Ternary alloy on the tetragonal lattice of chains: how to share the energy among clusters

The infinite tetragonal lattice of chains consists of the integer points (x, y, z), with metric R² = 3x² + 3y² + z². Each site holds an atom X, Y or Z. An X or Y has the energy −μ, and a pair of them has V, labelled by its symmetry class and species. Z has no energy.

class | R² | example | pairs per site
1 | 1 | (0,0,0) to (0,0,1) | 1
2 | 3 | (0,0,0) to (1,0,0) | 2

Bound the ground-state energy per site, E₀, for (V₁_XX, V₁_YY, V₁_XY, V₂_XX, V₂_YY, V₂_XY, μ_X, μ_Y) = (6, 4, −5, −2, 5, 4, 3, 5), (10, 2, 10, 1, 5, 7, 12, 15) and (4, 3, 2, 2, −1, 1, 6, 4).

With θ and P the fractions of sites and of ordered pairs that hold those species, the energy per site is E = V₁_XX P₁_XX + V₁_YY P₁_YY + 2V₁_XY P₁_XY + 2V₂_XX P₂_XX + 2V₂_YY P₂_YY + 4V₂_XY P₂_XY − μ_X θ_X − μ_Y θ_Y. If a cluster's energy ε averages to E over its symmetry images, then E₀ ≥ min ε. Equal shares divide each coefficient by the number of such terms in the cluster. Optimized shares, from a linear program, move weight between terms that are congruent under the lattice's symmetries. Consistent marginals also allow differences of congruent products that are not in H, which average to zero too. Every bound is checked exactly on all states. The clusters need not be nested, and a site's letter also stands for its value.

sites | cluster | terms in θ_X, θ_Y, P₁_XX, P₁_YY, P₁_XY, P₂_XX, P₂_YY, P₂_XY | states up to symmetry
4 | a (0,0,0), b (1,0,0), c (0,0,1), d (1,0,1) | 4, 4, 2, 2, 4, 2, 2, 4 | 27
5 | a (0,0,−1), b (−1,0,0), c (0,0,0), d (1,0,0), e (0,0,1) | 5, 5, 2, 2, 4, 2, 2, 4 | 108
6 | a (0,0,0), b (1,0,0), c (0,0,1), d (1,0,1), e (0,0,2), f (1,0,2) | 6, 6, 4, 4, 8, 3, 3, 6 | 216
8 | a (0,0,0), b (1,0,0), c (0,1,0), d (1,1,0), e (0,0,1), f (1,0,1), g (0,1,1), k (1,1,1) | 8, 8, 4, 4, 8, 8, 8, 16 | 549

The 4-site cluster can be checked by hand. The table below lists its states up to symmetry, with their sums of the terms in θ_X, θ_Y, P₁_XX, P₁_YY, P₁_XY, P₂_XX, P₂_YY, P₂_XY, and their energies.
For (6, 4, −5, −2, 5, 4, 3, 5), equal shares for (θ_X, θ_Y, P₁_XX, P₁_YY, P₁_XY, P₂_XX, P₂_YY, P₂_XY) are (−3/4, −5/4, 3, 2, −5/2, −2, 5, 4), which gives ε₁ ≥ −29/4.
For (10, 2, 10, 1, 5, 7, 12, 15), equal shares are (−3, −15/4, 5, 1, 5, 1, 5, 7), which gives ε₂ ≥ −15/2.
For (4, 3, 2, 2, −1, 1, 6, 4), equal shares are (−3/2, −1, 2, 3/2, 1, 2, −1, 1), which gives ε₃ ≥ −7/2.

abcd | sums of its terms | 4ε₁ | 4ε₂ | 2ε₃
ZZZZ | 0, 0, 0, 0, 0, 0, 0, 0 | 0 | 0 | 0
ZZZX | 1, 0, 0, 0, 0, 0, 0, 0 | −3 | −12 | −3
ZZZY | 0, 1, 0, 0, 0, 0, 0, 0 | −5 | −15 | −2
ZZXX | 2, 0, 0, 0, 0, 1, 0, 0 | −14 | −20 | −2
ZZXY | 1, 1, 0, 0, 0, 0, 0, 1 | 8 | 1 | −3
ZZYY | 0, 2, 0, 0, 0, 0, 1, 0 | 10 | −10 | −6
ZXZX | 2, 0, 1, 0, 0, 0, 0, 0 | 6 | −4 | −2
ZXZY | 1, 1, 0, 0, 1, 0, 0, 0 | −18 | −7 | −3
ZXXZ | 2, 0, 0, 0, 0, 0, 0, 0 | −6 | −24 | −6
ZXXX | 3, 0, 1, 0, 0, 1, 0, 0 | −5 | −12 | −1
ZXXY | 2, 1, 0, 0, 1, 0, 0, 1 | −5 | 9 | −4
ZXYZ | 1, 1, 0, 0, 0, 0, 0, 0 | −8 | −27 | −5
ZXYX | 2, 1, 1, 0, 0, 0, 0, 1 | 17 | 9 | −2
ZXYY | 1, 2, 0, 0, 1, 0, 1, 0 | −3 | −2 | −7
ZYZY | 0, 2, 0, 1, 0, 0, 0, 0 | −2 | −26 | −1
ZYXX | 2, 1, 0, 0, 1, 1, 0, 0 | −29 | −15 | −2
ZYXY | 1, 2, 0, 1, 0, 0, 0, 1 | 11 | −10 | −2
ZYYZ | 0, 2, 0, 0, 0, 0, 0, 0 | −10 | −30 | −4
ZYYX | 1, 2, 0, 0, 1, 0, 0, 1 | −7 | 6 | −3
ZYYY | 0, 3, 0, 1, 0, 0, 1, 0 | 13 | −21 | −5
XXXX | 4, 0, 2, 0, 0, 2, 0, 0 | −4 | 0 | 4
XXXY | 3, 1, 1, 0, 1, 1, 0, 1 | −4 | 21 | 1
XXYY | 2, 2, 0, 0, 2, 1, 1, 0 | −24 | 10 | −4
XYXY | 2, 2, 1, 1, 0, 0, 0, 2 | 36 | 26 | 1
XYYX | 2, 2, 0, 0, 2, 0, 0, 2 | −4 | 42 | −2
XYYY | 1, 3, 0, 1, 1, 0, 1, 1 | 16 | 15 | −4
YYYY | 0, 4, 0, 2, 0, 0, 2, 0 | 36 | −12 | −6

For (6, 4, −5, −2, 5, 4, 3, 5), take species Y where 2x + 2y + z ≡ 0 mod 4; species Z for 2; otherwise species X (4-site cell). Its moments (θ_X, θ_Y, P₁_XX, P₁_YY, P₁_XY, P₂_XX, P₂_YY, P₂_XY) are (1/2, 1/4, 0, 0, 1/4, 1/2, 0, 0), so E₀ ≤ −29/4. The table gives a lowest state of each cluster under equal shares, and its lower bounds. Gaps, in brackets, are relative to the ordering energy (a uniformly random configuration’s energy minus this one’s), −2/9 + 29/4 = 253/36. An entry “same” repeats the bound to its left.

sites | lowest state | equal | optimized | marginals
4 | ZYXX | −29/4 | same | same
5 | YXXXY | −64/5 (79%) | −22/3 (1.2%) | −29/4
6 | XXZYXX | −8 (11%) | −29/4 | same
8 | ZYYZXXXX | −29/4 | same | same

So E₀ = −29/4. On 5 sites equal shares pick YXXXY, which, averaged over the cluster's symmetries, gives ⟨bʸ⟩ = 0 but ⟨aʸ⟩ = 1 (aˣ is 1 if a holds X, and otherwise 0), although these are congruent. On 5 sites optimized shares still allow ZYZYZ (1/3), XZYZX (1/3) and YXXXY (1/3), which give ⟨aˣbʸ⟩ = 0 but ⟨aʸbˣ⟩ = 1/3.

For (10, 2, 10, 1, 5, 7, 12, 15), take species Y where x + y + z ≡ 0 mod 2; otherwise species Z (2-site cell). Its moments are (0, 1/2, 0, 0, 0, 0, 0, 0), so E₀ ≤ −15/2. Gaps, in brackets, are relative to the ordering energy, −1 + 15/2 = 13/2.

sites | lowest state | equal | optimized | marginals
4 | ZYYZ | −15/2 | same | same
5 | YYZYY | −12 (69%) | −23/3 (2.6%) | −15/2
6 | ZYYZZY | −15/2 | same | same
8 | ZYYZYZZY | −15/2 | same | same

So E₀ = −15/2. On 5 sites equal shares pick YYZYY, which gives ⟨cʸ⟩ = 0 but ⟨aʸ⟩ = 1.

For (4, 3, 2, 2, −1, 1, 6, 4), take species X where 2x + 2y + z ≡ 0 mod 4; species Z for 2; otherwise species Y (4-site cell). Its moments are (1/4, 1/2, 0, 0, 1/4, 0, 1/2, 0), so E₀ ≤ −7/2. Gaps, in brackets, are relative to the ordering energy, −13/9 + 7/2 = 37/18. Consistent marginals gain nothing over optimized shares on these clusters.

sites | lowest state | equal | optimized
4 | ZXYY | −7/2 | same
5 | XXZXX | −24/5 (63%) | −7/2
6 | YYZZYY | −4 (24%) | −7/2
8 | ZXXZYYYY | −7/2 | same

So E₀ = −7/2. On 5 sites equal shares pick XXZXX, which gives ⟨cˣ⟩ = 0 but ⟨aˣ⟩ = 1.

The linear programs for the two largest clusters took 0.08 s on 6 sites and 0.1 s on 8 sites.